Order of two Bloch levels at M in a tetragonal lattice with space group P4₂/mnm

A particle in the infinite continuum has H = −∇² + V, with

V = −C₁ + C₂
C₁ = cos x cos z + cos y cos z
C₂ = sin 2x sin y + sin x sin 2y

The coordinates are the phases bᵢ·r of the cell's reciprocal basis, so ∇² = ∂x² + ∂y² + 0.75∂z², with energies in units of ħ²b₁²/2m. Reciprocal vectors G = (h, j, l) have integer entries, and |G|² = h² + j² + 0.75l².

At Bloch vector k = (1/2, 1/2, 0), sector A is even under (x, y, z) → (x, y, −z), and odd under (−y + π, x + π, −z + π). Sector B is odd under (y, x, z), (x, y, −z) and (−x, −y, z). Bound their lowest levels, E_A and E_B, and Δ = E_B − E_A.

Bounds are rounded outwards (lower ones down, upper ones up), and each term in a sum's upper bound is rounded up. Percentages and bounds on Δ come from the printed numbers.

Term by term V ≥ −(1×2 + 1×2) = −4, and subdividing the cell proves V ≥ v = −2.83.

Sector A has symmetrized waves of kinetic energy 0.5, 1.25, 2.5, …, of which nine are needed.

function | kinetic energy t | mean square
f₁ = sin(x/2) cos(y/2) | 0.5 | 1/4
f₂ = sin(3x/2 + y/2) − sin(x/2 − 3y/2) | 2.5 | 1
f₃ = sin(3x/2 − y/2) − sin(x/2 + 3y/2) | 2.5 | 1
f₄ = sin(3x/2 + y/2) cos z + sin(x/2 − 3y/2) cos z | 3.25 | 1/2
f₅ = sin(3x/2 − y/2) cos z + sin(x/2 + 3y/2) cos z | 3.25 | 1/2
f₆ = sin(5x/2 + y/2) + sin(x/2 − 5y/2) | 6.5 | 1
f₇ = sin(5x/2 − y/2) + sin(x/2 + 5y/2) | 6.5 | 1
f₈ = sin(5x/2 + 3y/2) − sin(3x/2 − 5y/2) | 8.5 | 1
f₉ = sin(5x/2 − 3y/2) − sin(3x/2 + 5y/2) | 8.5 | 1

C₁f₁ = (1/4) f₄ + (1/4) f₅
C₂f₁ = (1/8) f₂ − (1/8) f₃ − (1/8) f₆ + (1/8) f₇ − (1/8) f₈ + (1/8) f₉
Vf₁ = 0.125 f₂ − 0.125 f₃ − 0.25 f₄ − 0.25 f₅ − 0.125 f₆ + 0.125 f₇ − 0.125 f₈ + 0.125 f₉

So f₁ has energy θ = 0.5, and squared couplings (after normalization) w₂ = 0.125²×4 = 0.0625, w₃ = 0.125²×4 = 0.0625, w₄ = 0.25²×2 = 0.125, w₅ = 0.25²×2 = 0.125, w₆ = 0.125²×4 = 0.0625, w₇ = 0.125²×4 = 0.0625, w₈ = 0.125²×4 = 0.0625 and w₉ = 0.125²×4 = 0.0625. W = V − v is nonnegative with mean 2.83 in f₁, so Cauchy–Schwarz gives W ≥ |Wf₁⟩⟨Wf₁|/⟨f₁, Wf₁⟩ (Aronszajn). This rank-one term lifts the lowest level of −∇² + v from −2.33 to at least E, for any E between that and the next level, −1.58, at which Σ w/(t + v − E) ≤ 2.83²/(E + 2.33) − 2.83. At E = −1.59 the left side is 0.125/1.26 + 0.25/2.01 + 0.125/5.26 + 0.125/7.26 ≤ 0.100 + 0.125 + 0.024 + 0.018 = 0.267 and the right is at least 7.992, so E_A ≥ −1.59. V averages −0.5 in f₄, so f₁ + u f₄ has energy (0.5 − u + 5.5 u²)/(1 + 2 u²), and u = 0.11 gives E_A ≤ 0.45.

Sector B starts at t = 1.25, 3.25, 3.25, …, of which five are needed.

function | t | mean square
g₁ = sin(x/2 − y/2) sin z | 1.25 | 1/4
g₂ = sin(3x/2 − y/2) sin z + sin(x/2 − 3y/2) sin z | 3.25 | 1/2
g₃ = sin(3x/2 − y/2) sin 2z + sin(x/2 − 3y/2) sin 2z | 5.5 | 1/2
g₄ = sin(5x/2 + y/2) sin z − sin(x/2 + 5y/2) sin z | 7.25 | 1/2
g₅ = sin(5x/2 − 3y/2) sin z + sin(3x/2 − 5y/2) sin z | 9.25 | 1/2

C₁g₁ = (1/4) g₃
C₂g₁ = −(1/4) g₂ − (1/4) g₄ + (1/4) g₅
Vg₁ = −0.25 g₂ − 0.25 g₃ − 0.25 g₄ + 0.25 g₅

Here θ = 1.25, and w₂ = 0.25²×2 = 0.125, w₃ = 0.25²×2 = 0.125, w₄ = 0.25²×2 = 0.125 and w₅ = 0.25²×2 = 0.125. Now W has mean 2.83, and E = 0.32 lies between −1.58 and 0.42. The sum is 0.125/0.1 + 0.125/2.35 + 0.125/4.1 + 0.125/6.1 ≤ 1.250 + 0.054 + 0.031 + 0.021 = 1.356, against 2.83²/1.9 − 2.83 ≥ 1.385, so E_B ≥ 0.32. V averages 0 in g₂, so g₁ + u g₂ has energy (1.25 − u + 6.5 u²)/(1 + 2 u²), and u = 0.12 gives E_B ≤ 1.19.

So far −0.13 ≤ Δ ≤ 2.78, which leaves the order open. Now let P project on a sector's n functions of least kinetic energy, listed above or not. Ritz's upper bound ignores the rest. Schur's lower bound keeps the couplings to them, but lowers V to −2.83 among them. Aronszajn's lowers W = V + 2.83 ≥ 0 to WP(PWP)⁻¹PW, and also bounds the second level, which Temple's inequality needs.

sector | n | Ritz (upper) | Schur | Aronszajn | Temple | (upper − best lower)/splitting | time
A | 1 | 0.50 | −1.59 | −1.59 | no bound | 242% | 5 ms
A | 4 | 0.43 | −0.23 | −0.11 | no bound | 63% | 7 ms
A | 9 | 0.301 | 0.209 | 0.218 | −0.308 | 9.6% | 6 ms
A | 23 | 0.2490 | 0.2437 | 0.2439 | 0.1776 | 0.59% | 7 ms
A | 51 | 0.24500 | 0.24480 | 0.24481 | 0.24035 | 0.022% | 11 ms
A | 113 | 0.2448362 | 0.2448340 | 0.2448340 | 0.2447447 | 0.00026% | 38 ms
B | 1 | 1.25 | 0.27 | 0.32 | no bound | 108% | 5 ms
B | 3 | 1.19 | 0.61 | 0.66 | no bound | 61% | 7 ms
B | 7 | 1.151 | 1.078 | 1.082 | 0.942 | 8.0% | 6 ms
B | 17 | 1.1093 | 1.1070 | 1.1071 | 1.0943 | 0.26% | 6 ms
B | 38 | 1.10763 | 1.10751 | 1.10751 | 1.10634 | 0.014% | 8 ms
B | 87 | 1.1075333 | 1.1075321 | 1.1075322 | 1.1075125 | 0.00013% | 25 ms

Hence 0.8626960 ≤ Δ ≤ 0.8626993, and A is lower. Among all the levels at this k (uncertified), E_A is shared by bands 3 and 4 and E_B is shared by bands 9 and 10.

First-order perturbation theory gives Δ = 0.75. Second order gives 0.5 − 0.125/2 − 0.25/2.75 − 0.125/6 − 0.125/8 ≈ 0.3101 for A, which is provably too high, by about 7.6% of |Δ|. For B it gives 1.25 − 0.125/2 − 0.125/4.25 − 0.125/6 − 0.125/8 ≈ 1.1216, which is provably too high, by about 1.6% of |Δ|.

Against E_B ≈ 1.1075, at n = 7 the Ritz value, 1.1501, is 0.0426 too high and the Schur bound, 1.0780, is 0.0295 too low. The omitted part of the state has mean kinetic energy 8.1 and mean potential −0.1 (uncertified), where the bound assumes −2.83. Giving every omitted function the least of their kinetic energies, 7.25, makes the Schur bound 1.0592, which multiplies its error by 1.6. Using the floor −4 instead makes the Schur bound 1.0467, which multiplies its error by 2.1.